Local energies of the spin-1 Heisenberg bond-alternating chain with rhombic anisotropy and biquadratic exchange

Each cell n ∈ ℤ has spins aₙ and bₙ of length 1 (ħ = 1), and

H = Σₙ [−aₙ·bₙ + 2 bₙ·aₙ₊₁ − [(aˣₙ)² − (aʸₙ)²] − [(bˣₙ)² − (bʸₙ)²] + 0.5 (aₙ·bₙ)²].

Bound the ground-state energy per cell, e, by Barta's inequality with Jastrow functions.

Bounds are rounded outwards (lower ones down, upper ones up), but values after ≈ are rounded to the nearest. Gaps come from the printed bounds.

No pattern of turns by π about z, repeating every one or two cells, makes all off-diagonal elements negative. So replace each by minus its size, which gives an energy e′ ≤ e. The gaps below include e − e′. The ground state is then nonnegative, so for any ψ > 0, e′ is an average of the local energy Hψ/ψ per cell over configurations, and at least its minimum. For spins of length s and z component m, put ψ = φ Π √binomial(2s, s + m). A step from m to m ± 1 then contributes s ∓ m in place of a square root. A pattern lists the sites in the order a₁, b₁, a₂, … and repeats. In patterns, +, 0 and − are m = 1, 0 and −1.

For φ = 1 the local energy is −0.5 on ++, −3.5 on +0, −9.5 on +−, −2.5 on 00, −8.5 on ++−− and −6.5 on +0+−, and a search of all patterns finds nothing lower than −9.5.

For φ = Πₙ u^((aᶻₙ)² + (bᶻₙ)²), lowering aᶻₙ and raising bᶻₙ multiplies φ by u^(−2aᶻₙ + 2bᶻₙ + 2); lowering bᶻₙ and raising aᶻₙ₊₁, by u^(−2bᶻₙ + 2aᶻₙ₊₁ + 2); lowering aᶻₙ twice, by 1; lowering bᶻₙ twice, by 1; lowering aᶻₙ twice and raising bᶻₙ twice, by 1 (with the values before the move).

pattern | local energy | at u = 7/5
++ | −0.5 | −0.5000
+0 | −3.5 | −3.5000
+− | −2.5 − 7u⁻² | −6.0714
00 | 1 − 3.5u² | −5.8600
++−− | −4.5 − 4u⁻² | −6.5408

Each piece of the local energy depends on at most two consecutive spins, so a configuration is a path through overlapping words, and the lowest is a cycle. The table shows a few, including the lowest from a search of them all, the pattern ++−−, so e ≥ −641/98 ≈ −6.5408.

For φ = Πₙ u^((aᶻₙ)² + (bᶻₙ)²) v^(aᶻₙbᶻₙ) w^(bᶻₙaᶻₙ₊₁), lowering aᶻₙ and raising bᶻₙ multiplies φ by u^(−2aᶻₙ + 2bᶻₙ + 2) v^(aᶻₙ − bᶻₙ − 1) w^(−bᶻₙ₋₁ + aᶻₙ₊₁); lowering bᶻₙ and raising aᶻₙ₊₁, by u^(−2bᶻₙ + 2aᶻₙ₊₁ + 2) v^(−aᶻₙ + bᶻₙ₊₁) w^(bᶻₙ − aᶻₙ₊₁ − 1); lowering aᶻₙ twice, by v^(−2bᶻₙ) w^(−2bᶻₙ₋₁); lowering bᶻₙ twice, by v^(−2aᶻₙ) w^(−2aᶻₙ₊₁); lowering aᶻₙ twice and raising bᶻₙ twice, by w^(−2bᶻₙ₋₁ + 2aᶻₙ₊₁).

pattern | local energy | at u = 5/4, v = 12/11, w = 10/13
++ | 1.5 − 2v⁻²w⁻² | −1.3401
+0 | −0.5 − w − 2v | −3.4510
+− | −3u⁻²vw² − 4u⁻²v²w − 0.5w⁴ − 2v²w² | −5.1664
00 | 1 − 1.5u²v⁻¹ − 2u²w⁻¹ | −5.2109
++−− | −2.5 − 4u⁻²v⁻²w − 2v⁻²w² | −5.1491
+−−+ | 4 − 3u⁻²vw⁻² − 0.5w⁻⁴ − 2v²w⁻² | −4.9903

With words of four spins, the search finds no cycle below the pattern 00, so e ≥ −667/128 ≈ −5.2109.

A matrix-product state of bond dimension 32 gives e ≤ −4.225. Each row below optimizes one factor for every product of z components of its type and of even degree. Distances count places in the order above. The factors printed above were simplified, so a row of the same type can do better. A gap is the distance to −4.225 as a fraction of that bound's depth below the infinite-temperature energy of 2/3.

products | factors | e ≥ | gap | some lowest patterns | time
one site | 2 | −6.394 | 44% | 00, ++−− | 0.01 s
pairs, distance ≤ 1 | 4 | −5.155 | 19% | +−, 00, −+ | 0.01 s
pairs, distance ≤ 2 | 6 | −4.977 | 15% | +−, 00, −+ | 0.02 s
pairs, distance ≤ 3 | 8 | −4.908 | 14% | 00, ++−−, +−−+ | 0.1 s
degree ≤ 4, distance ≤ 1 | 6 | −4.904 | 14% | +−, 00, −+ | 0.02 s
degree ≤ 4, distance ≤ 2 | 16 | −4.63801 | 8.4% | +−, 00, −+ | 0.07 s

So local energies and that state give −4.63801 ≤ e ≤ −4.225. The lower bound comes from the optimized factors of the row “degree ≤ 4, distance ≤ 2”, by a separate certificate that is not printed. For comparison, locally translation-invariant density matrices on five spins give e ≥ −4.282 (0.4 s), a gap of 0.057, which is 7.2 times narrower than the 0.41301 of local energies. Altogether, with those density matrices, −4.282 ≤ e ≤ −4.225.